Four strictly correlated electrons in a dot of 13 squares

In the continuous plane, the density ρ is constant on unit squares, listed with their lowest corners: A (3,0) 0.15, B (1,1) 0.25, C (2,1) 0.4, D (3,1) 0.15, E (4,1) 0.25, F (0,2) 0.45, G (1,2) 0.45, H (2,2) 0.25, J (4,2) 0.3, K (0,3) 0.25, L (1,3) 0.25, M (2,3) 0.35, P (1,4) 0.5. Pairs at distance d repel with w = 1/d. V is the least mean repulsion of any plan, a joint distribution of the 4 positions with density ρ.

Bounds on V are rounded outwards (lower ones down, upper ones up). Gaps come from the printed numbers.

With ∫rρ = (8.55, 10.5) and ∫r²ρ ≈ 57.167, the mean d² of a pair is at most (2/3)(57.167 − 183.353/4) ≈ 7.553, which would need a fixed centre of mass. As w is falling and convex in d², V ≥ 2.183.

A plan on cell centres becomes a continuous one, with the same distances, when all particles slide together across their cells. This one gives V ≤ 2.740:
probability | cells | d² | repulsion, rounded
0.1 | AFHL | 13, 5, 13, 4, 2, 2 | 0.2774 + 0.4472 + 0.2774 + 0.5000 + 0.7071 + 0.7071 = 2.9162
0.05 | AFHP | 13, 5, 20, 4, 5, 5 | 0.2774 + 0.4472 + 0.2236 + 0.5000 + 0.4472 + 0.4472 = 2.3426
0.1 | BEGP | 9, 1, 9, 10, 18, 4 | 0.3333 + 1.0000 + 0.3333 + 0.3162 + 0.2357 + 0.5000 = 2.7185
0.1 | BEKM | 9, 5, 5, 20, 8, 4 | 0.3333 + 0.4472 + 0.4472 + 0.2236 + 0.3536 + 0.5000 = 2.3049
0.05 | BFHP | 2, 2, 9, 4, 5, 5 | 0.7071 + 0.7071 + 0.3333 + 0.5000 + 0.4472 + 0.4472 = 3.1419
0.1 | CFJL | 5, 5, 5, 16, 2, 10 | 0.4472 + 0.4472 + 0.4472 + 0.2500 + 0.7071 + 0.3162 = 2.6149
0.1 | CFMP | 5, 4, 10, 5, 5, 2 | 0.4472 + 0.5000 + 0.3162 + 0.4472 + 0.4472 + 0.7071 = 2.8649
0.2 | CGJP | 2, 5, 10, 9, 4, 13 | 0.7071 + 0.4472 + 0.3162 + 0.3333 + 0.5000 + 0.2774 = 2.5812
0.15 | DGKM | 5, 13, 5, 2, 2, 4 | 0.4472 + 0.2774 + 0.4472 + 0.7071 + 0.7071 + 0.5000 = 3.0860
0.05 | EFHL | 17, 5, 13, 4, 2, 2 | 0.2425 + 0.4472 + 0.2774 + 0.5000 + 0.7071 + 0.7071 = 2.8813

For a lower bound, take any plan and round each coordinate up or down at random, independently and without bias, to a mesh of spacing h. That adds a variance of h²/6 on average, so if w″ ≤ κ the repulsion rises by at most κh²/6 for each pair and axis, or 2κh² in all. Lowering 1/d to (3c² − d²)/(2c³) for d < c makes κ = 2/c³. Whatever the plan, each cell's weight goes equally to its corners, giving node occupations m. So for any potential u on the nodes, the rounded plan costs at least the mesh bound, Σmu + min(repulsion − Σu), minimized over all their configurations. For h = 1 and c = 2.4, with an optimal u rounded:
y = 0, x = 3, 4: m = 0.0375, 0.0375; u = 0.114, 0.02
y = 1, x = 1, 2, 3, 4, 5: m = 0.0625, 0.1625, 0.175, 0.1375, 0.0625; u = 0.353, 0.456, 0.403, 0.2, 0
y = 2, x = 0, 1, 2, 3, 4, 5: m = 0.1125, 0.2875, 0.3375, 0.2, 0.175, 0.1375; u = 0.326, 0.599, 0.701, 0.592, 0.337, 0.071
y = 3, x = 0, 1, 2, 3, 4, 5: m = 0.175, 0.35, 0.325, 0.15, 0.075, 0.075; u = 0.392, 0.653, 0.748, 0.613, 0.313, 0.056
y = 4, x = 0, 1, 2, 3: m = 0.0625, 0.25, 0.275, 0.0875; u = 0.281, 0.51, 0.565, 0.424
y = 5, x = 1, 2: m = 0.125, 0.125; u = 0.23, 0.246
Rounded down, Σmu is 1.8887 and the minimum is 0.4198, with particles at (1, 1), (4, 2), (2, 3) and (1, 4).

Finer meshes, with upper bounds from sliding plans across cells of side h (the best of which stands for V in gap/V), give
h | nodes | c | mesh bound | 2κh², rounded up | V ≥ | V ≤ | gap/V | time
1 | 25 | 2.4 | 2.308 | 0.290 | 2.018 | 2.740 | 28% | 0.06 s
1/2 | 75 | 2 | 2.462 | 0.125 | 2.337 | 2.591 | 9.9% | 1 s
1/3 | 151 | 1.9 | 2.495 | 0.065 | 2.430 | 2.567 | 5.3% | 11 s

Averages over the finest plan (uncertified):
one electron in | the others' centre | nearest neighbour
A, around (3.5, 0.5) | (1.7, 3.1) | 2.4
B, around (1.5, 1.5) | (2.3, 2.9) | 1.8
C, around (2.5, 1.5) | (2.1, 3.1) | 1.8
D, around (3.5, 1.5) | (1.4, 3.1) | 2.1
E, around (4.5, 1.5) | (1.5, 2.9) | 2.6
F, around (0.5, 2.5) | (2.7, 2.7) | 1.7
G, around (1.5, 2.5) | (2.3, 2.8) | 1.7
H, around (2.5, 2.5) | (2.0, 2.5) | 1.7
J, around (4.5, 2.5) | (1.6, 2.7) | 2.4
K, around (0.5, 3.5) | (2.7, 2.3) | 1.8
L, around (1.5, 3.5) | (2.4, 2.2) | 1.7
M, around (2.5, 3.5) | (2.0, 2.3) | 1.8
P, around (1.5, 4.5) | (2.2, 2.1) | 1.9